Inner projections for a two-electron quantum dot

Two electrons in ℝ² have H = ½(p₁² + p₂² + r₁² + r₂²) + V in oscillator units, with V = 3/r at distance r. In effective atomic units that is ω = 1/9. E is the lowest level with relative angular momentum 0 (a singlet) and an unexcited centre of mass.

Bounds are rounded outwards (lower ones down, upper ones up). Gaps come from the printed numbers.

Write the state as f(r) times the free exp(−r²/4). On f, H = 2 + K + V, and means ⟨…⟩ have the weight r exp(−r²/2). Here Krᵏ = k rᵏ − k² rᵏ⁻², so Kr = −1/r + r and Kr² = −4 + 2r². Its levels are 0, 2, 4, 6, … ⟨Krᵏ⟩ = 0 and ⟨r⟩ = μ = √(π/2) ≈ 1.253314 give ⟨r⁻¹⟩ = μ, ⟨r²⟩ = 2, ⟨r³⟩ = 3μ, ⟨r⁴⟩ = 8 and ⟨r⁵⟩ = 15μ.

Schwarz's inequality gives V ≥ |g⟩⟨g|/⟨g²/V⟩ for any g. Choosing g = (K − ε)f makes this weaker repulsion solvable: it lifts as many of K's levels above ε as the quadratic form G = ⟨fg⟩ + ⟨g²/V⟩ has negative directions. Try f = 1 + 3r, with Kf = −3/r + 3r and 1/V = r/3:
⟨f²⟩ = ⟨1 + 6r + 9r²⟩ = 1 + 6μ + 18 = 19 + 6μ
⟨f Kf⟩ = ⟨−3/r − 9 + 3r + 9r²⟩ = −3μ − 9 + 3μ + 18 = 9
⟨rf²⟩ = ⟨r + 6r² + 9r³⟩ = μ + 12 + 27μ = 12 + 28μ
⟨rf Kf⟩ = ⟨−3 − 9r + 3r² + 9r³⟩ = −3 − 9μ + 6 + 27μ = 3 + 18μ
⟨r(Kf)²⟩ = ⟨9/r − 18r + 9r³⟩ = 9μ − 18μ + 27μ = 18μ.
So G ≈ 16.520 − 43.560ε + 15.698ε², negative from 0.453 to 2.322. K's next level is 2, so this proves only E − 2 ≥ 2. This f has the exact cusp, so (K + V)f = 9 + 3r, with mean 2.43589 and variance 0.352. Temple's bound would need a mean below the free level 2.

At ε = 2.317, two levels must be lifted:
f = 1 + 0.32r − 0.46r²
g = −0.32/r − 0.477 − 0.42144r + 0.14582r²
⟨fg⟩ ≈ −0.6870
⟨g²/V⟩ ≈ 0.4118;
f = 1 + 2.7r + 2.1r²
g = −2.7/r − 10.717 − 3.5559r − 0.6657r²
⟨fg⟩ ≈ ⟨−2.7/r − 18.007 − 38.162r − 32.772r² − 9.2648r³ − 1.398r⁴⟩ ≈ −180.783
⟨g²/V⟩ ≈ ⟨2.43/r + 19.291 + 44.685r + 26.604r² + 8.971r³ + 1.5781r⁴ + 0.14772r⁵⟩ ≈ 180.681.
G ≈ [[−0.2752, 0.00416], [0.00416, −0.102]] is negative definite, so E − 2 ≥ 2.317. Bazley's projection on 1, 2, 4, 8 and 16 of K's eigenfunctions gives 2.000, 2.300, 2.305, 2.3095 and 2.3126.

Building f from the first n of 1, r, r², …, with Rayleigh–Ritz in the same, encloses E − 2. Gaps are relative to V's shift of this level, about 2.32.
n | lower | upper | gap | time
2 | 1.99 | 2.38 | 17% | 7 ms
3 | 2.31793 | 2.31837 | 0.019% | 8 ms
4 | 2.3182082 | 2.3182119 | 0.00016% | 10 ms
6 | 2.3182110226 | 2.3182110267 | 1.8×10⁻⁷% | 20 ms
So 4.3182110226 ≤ E ≤ 4.3182110267.